A quantum dot of 14 unit cubes in three layers

Layer 1:
· · A ·
B C D ·
E F G H
I · · ·

Layer 2:
· · · ·
J K · ·
L · · M
· · · ·

Layer 3:
· · · ·
· · · ·
N · · ·
· · · ·

Layers are stacked along z, with x to the right and y up the page. Bound the lowest eigenvalue λ of the continuum −∇² in the union of A to N, with ψ = 0 on its surface. Is the seven-point finite-difference eigenvalue a bound here?

Bounds are rounded outwards (lower ones down, upper ones up). Gaps come from the printed bounds.

Enlarging the dot lowers λ, so the enclosing 4×4×3 box gives λ ≥ π²(1/16 + 1/16 + 1/9) ≥ 2.330. The ball of the same volume 14, with a radius just under 1.4952, lies lower too (Faber–Krahn), so λ ≥ π²/1.4952² ≥ 4.414. Along a wall-to-wall chord of length ℓ, the kinetic energy is at least π²/ℓ² per unit probability. Summed over the axis-parallel chords through a point, 1/ℓ² is 1/16 + 1/9 + 1/9 = 41/144 in E; 1/9 + 1/9 + 1/4 = 17/36 in B; 1/9 + 1/4 + 1/4 = 11/18 in C; 1/4 + 1/4 + 1/4 = 3/4 in J; 1/16 + 1/9 + 1 = 169/144 in G; 1/9 + 1/9 + 1 = 11/9 in D; and no less in A, F, H, I, K, L, M and N. So λ ≥ 41π²/144 ≥ 2.810.

A plane section, which costs at least its own lowest level (certified separately), can replace two of the chords. Each cube then pays for its section and for the chord normal to it.

normal | sections and their lower bounds | a cheapest cube | λ ≥
x | BEIJLN 4.47; CFK 9.58; ADG 10.96; HM 12.33 | E: 4.47 + π²/16 | 5.08
y | BCDJK 4.69; EFGHLMN 9.07; A, I 19.73 | B: 4.69 + π²/9 | 5.78
z | ABCDEFGHI 3.33; JKL 9.58; M, N 19.73 | E: 3.33 + π²/9 | 4.42

The inscribed 3×2×1 box BCDEFG gives λ ≤ 49π²/36 ≤ 13.44. A better trial state mixes the normalized ground states of four boxes, each extended by zero: u₁ on BCDEFG (3×2×1, level 13.44), u₂ on BCJK (2×1×2, level 14.81), u₃ on BEJL (1×2×2, level 14.81) and u₄ on EFGH (4×1×1, level 20.36). Where they overlap, (∫uᵢuⱼ, ∫∇uᵢ·∇uⱼ) is (0.291, 1.77) for u₁u₂; (0.214, 1.30) for u₁u₃; (0.535, 6.92) for u₁u₄; (0.360, 2.67) for u₂u₃; (0.0865, 0.480) for u₃u₄. These are rounded to the safe side, and ψ = 10u₁ + 8u₂ + 7u₃ − u₄ has ∫ψ² ≥ 318.929 and ∫|∇ψ|² ≤ 3657.01, so λ ≤ 11.47.

Hersch's method gives each shared face its own number p, and adds p∫ψ² over that face to the energy on one side and −p∫ψ² on the other, which changes nothing in total. Each cube then separates into intervals with these Robin coefficients at their ends (∞ at walls), and λ is at least the lowest cube's level. The table gives each interval's two coefficients and its ground state, with rounded constants and coordinates measured within the cube, and adds up the exact levels, each rounded down.

cube | x ends: ground state | y | z | level ≥
A | (∞, ∞): sin(πx) | (−3.2, ∞): sinh(3.19(1−y)) | (∞, ∞): sin(πz) | 9.86 − 10.18 + 9.86 = 9.54
B | (∞, 0.2): sin(1.69x) | (0.4, ∞): sin(1.79(1−y)) | (∞, 0.4): sin(1.79z) | 2.85 + 3.20 + 3.20 = 9.25
C | (−0.2, 1.7): sin(0.871(1−x) + 0.47) | (0.9, ∞): sin(1.99(1−y)) | (∞, 1.3): sin(2.12z) | 0.75 + 3.97 + 4.49 = 9.21
D | (−1.7, ∞): sinh(1.55(1−x)) | (0.5, 3.2): sin(1.47(1−y) + 0.43) | (∞, ∞): sin(πz) | −2.42 + 2.15 + 9.86 = 9.59
E | (∞, 1): sin(2.03x) | (3.2, −0.4): sin(0.875y + 0.27) | (∞, 1.2): sin(2.09z) | 4.11 + 0.76 + 4.37 = 9.24
F | (−1, 1.4): sinh(0.942(1−x) + 0.82) | (∞, −0.9): sin(0.542y) | (∞, ∞): sin(πz) | −0.89 + 0.29 + 9.86 = 9.26
G | (−1.4, 2.6): sinh(1.34(1−x) + 0.57) | (∞, −0.5): sin(1.17y) | (∞, ∞): sin(πz) | −1.80 + 1.35 + 9.86 = 9.41
H | (−2.6, ∞): sinh(2.57(1−x)) | (∞, ∞): sin(πy) | (∞, 3.2): sin(2.48z) | −6.61 + 9.86 + 6.15 = 9.40
I | (∞, ∞): sin(πx) | (∞, −3.2): sinh(3.19y) | (∞, ∞): sin(πz) | 9.86 − 10.18 + 9.86 = 9.54
J | (∞, 0.8): sin(1.96x) | (0.8, ∞): sin(1.96(1−y)) | (−0.4, ∞): sin(1.26(1−z)) | 3.83 + 3.83 + 1.59 = 9.25
K | (−0.8, ∞): sin(0.759(1−x)) | (∞, ∞): sin(πy) | (−1.3, ∞): sinh(0.978(1−z)) | 0.57 + 9.86 − 0.96 = 9.47
L | (∞, ∞): sin(πx) | (∞, −0.8): sin(0.759y) | (−1.2, 3.2): sinh(1.07(1−z) + 0.35) | 9.86 + 0.57 − 1.14 = 9.29
M | (∞, ∞): sin(πx) | (∞, ∞): sin(πy) | (−3.2, ∞): sinh(3.19(1−z)) | 9.86 + 9.86 − 10.18 = 9.54
N | (∞, ∞): sin(πx) | (∞, ∞): sin(πy) | (−3.2, ∞): sinh(3.19(1−z)) | 9.86 + 9.86 − 10.18 = 9.54

Hence λ ≥ 9.21, set by C, which beats the planes' 5.78. Subdividing tightens this. Each row below uses the optimal p on its grid for the lower bound, and Rayleigh–Ritz with piecewise triquadratic functions for the upper one. Graded parts grow as 1:3:5 from both ends.

parts per side | numbers p | functions | lower | upper | gap/upper | time
1 | 17 | 35 | 9.28 | 10.55 | 12% | 8 ms
2 equal | 236 | 543 | 9.56 | 10.30 | 7.2% | 30 ms
4 equal | 2288 | 5663 | 9.85 | 10.21 | 3.5% | 0.3 s
4 graded | 2288 | 5663 | 9.94 | 10.19 | 2.5% | 0.4 s
6 graded | 8172 | 20735 | 10.04 | 10.17 | 1.3% | 2.9 s

On a box, the seven-point Laplacian always underestimates λ. On this region it gives, in floating point:

spacing | inner points | eigenvalue | verdict
1/2 | 35 | 10.13 | inside the enclosure
1/3 | 188 | 10.36 | too high
1/4 | 543 | 10.37 | too high
1/6 | 2195 | 10.32 | too high
1/8 | 5663 | 10.29 | too high

So it is not a lower bound here.